Charge transfer with four strictly correlated electrons on 8 sites of a simple cubic lattice

A finite lattice model has four electrons, at most one per site. The sites are A (1,1,0), B (0,0,1), C (1,0,1), D (0,1,1), E (1,1,1), F (1,0,2), G (1,1,2), H (2,1,2). The softened Coulomb pair energy 240/(r + 2) is rounded to w = 80, 70, 64, 60, 57, 54 at squared distances r² = 1, 2, 3, 4, 5, 6. For 0 ≤ x ≤ 0.65 the mean occupations are ρ = A 0.55, B 0.5, C 0.35 + x, D 0.15 + x, E 0.8 − x, F 0.8 − x, G 0.85 − x, H x. A plan is a mixture of configurations (lists of occupied sites) with these means, and V(x) is the least mean repulsion of any plan.

The pair energies are
   B  C  D  E  F  G  H
A 64 70 70 80 57 60 57
B    80 80 70 70 64 54
C       70 80 80 70 64
D          80 64 70 57
E             70 80 70
F                80 70
G                   80

Lower bounds. For a potential u on the sites, let c be the least of repulsion minus summed u over the 70 configurations. Averaging over a plan gives V(x) ≥ c + Σ u_i ρ_i(x), a line of slope u_C + u_D + u_H − u_E − u_F − u_G. Each u below is optimal at the stated x, and a configuration that attains c is in brackets.
1. At x = 0, u = (7, 14, 35, 19, 46, 25, 30, 0) has c = 411 − 92 = 319 (ABEF) and Σuρ = 108.25 − 47x, so V ≥ 427.25 − 47x.
2. At x = 0.65, u = (6, 23, 37, 25, 38, 23, 22, 0) has c = 408 − 88 = 320 (ABCG) and Σuρ = 99 − 21x, so V ≥ 419 − 21x.
3. Lines 1 and 2 cross at x ≈ 0.32, where u = (7, 15, 38, 17, 43, 24, 26, 0) has c = 408 − 86 = 322 (ABCG) and Σuρ = 102.9 − 38x, so V ≥ 424.9 − 38x.
4. Lines 1 and 3 cross at x ≈ 0.26, where u = (7, 13.5, 35.5, 18, 45.5, 25, 29.5, 0) has c = 411 − 91 = 320 (ABEF) and Σuρ = 107.2 − 46.5x, so V ≥ 427.2 − 46.5x.
5. Lines 2 and 3 cross at x ≈ 0.35, where u = (7, 15, 38, 17, 40, 24, 23, 0) has c = 408 − 83 = 325 (ABCG) and Σuρ = 97.95 − 32x, so V ≥ 422.95 − 32x.
6. Lines 3 and 4 cross at x ≈ 0.27, where u = (7, 16, 38, 18, 43, 25, 27, 0) has c = 408 − 88 = 320 (ABCG) and Σuρ = 105.2 − 39x, so V ≥ 425.2 − 39x.
7. Lines 2 and 5 cross at x ≈ 0.36, where u = (6, 24, 38, 26, 39, 24, 23, 0) has c = 408 − 91 = 317 (ABCG) and Σuρ = 102.45 − 22x, so V ≥ 419.45 − 22x.

Upper bounds. At both ends, and wherever the highest line changes, a plan attains it:
x = 0: 0.35 AEFG + 0.2 ABFG + 0.2 BCEG + 0.15 CDEF + 0.1 BEFG costs 0.35·427 + 0.2·395 + 0.2·444 + 0.15·444 + 0.1·434 = 427.25.
Lines 1 and 4, x = 0.05/0.5 = 0.1: 0.25 AEFG + 0.2 ABFG + 0.2 BCEG + 0.15 CDEF + 0.1 ACDG + 0.1 BEFH costs 0.25·427 + 0.2·395 + 0.2·444 + 0.15·444 + 0.1·410 + 0.1·404 = 422.55.
Lines 4 and 6, x = 2/7.5 = 4/15: 0.35 ACDG + 4/15 BEFH + 7/60 BCEG + 1/12 ABEF + 1/12 ACFG + 1/15 CDEF + 1/30 ABFG costs 0.35·410 + (4/15)·404 + (7/60)·444 + (1/12)·411 + (1/12)·417 + (1/15)·444 + (1/30)·395 = 414.8.
Lines 6 and 3, x = 0.3: 0.35 ACDG + 0.3 BEFH + 0.1 ABCG + 0.1 CDEF + 0.05 ABEF + 0.05 ACFG + 0.05 BCEG costs 0.35·410 + 0.3·404 + 0.1·408 + 0.1·444 + 0.05·411 + 0.05·417 + 0.05·444 = 413.5.
Lines 3 and 5, x = 1.95/6 = 0.325: 0.35 ACDG + 0.3 BEFH + 0.15 ABCG + 0.125 CDEF + 0.025 ABEF + 0.025 ACFG + 0.025 BCEH costs 0.35·410 + 0.3·404 + 0.15·408 + 0.125·444 + 0.025·411 + 0.025·417 + 0.025·418 = 412.55.
Lines 5 and 7, x = 3.5/10 = 0.35: 0.35 ACDG + 0.3 BEFH + 0.15 ABCG + 0.1 CDEF + 0.05 ACDF + 0.05 BCEH costs 0.35·410 + 0.3·404 + 0.15·408 + 0.1·444 + 0.05·411 + 0.05·418 = 411.75.
Lines 7 and 2, x = 0.45: 0.35 ACDG + 0.2 BEFH + 0.15 ACDF + 0.15 BCEH + 0.1 BCDH + 0.05 ABCG costs 0.35·410 + 0.2·404 + 0.15·411 + 0.15·418 + 0.1·405 + 0.05·408 = 409.55.
x = 0.65: 0.3 BCDH + 0.2 ACDH + 0.15 ACDF + 0.15 ACDG + 0.15 BCEH + 0.05 ABCG costs 0.3·405 + 0.2·388 + 0.15·411 + 0.15·410 + 0.15·418 + 0.05·408 = 405.35.
Mixing neighbouring plans attains it in between, so V is exact throughout. Its greatest sag below its end-to-end chord is 3.75, and relative to that the largest gap was 13% with 2 lines, 3.5% with 3 or 4 and 2.4% with 5 or 6.

At a kink two potentials are optimal, so their difference stops a combination of counts n from fluctuating:
x | slope | in every optimal plan
0.1 | −47 → −46.5 | 2n(C) + n(AFH) − n(D) = 2
4/15 | −46.5 → −39 | n(BC) − n(EG) = 0
0.3 | −39 → −38 | n(ACEH) = 2
0.325 | −38 → −32 | n(EG) = 1
0.35 | −32 → −22 | 9n(BD) − n(AE) = 8
0.45 | −22 → −21 | n(AH) = 1
For any bias b between −32 and −22, V(x) − bx is least at x = 0.35.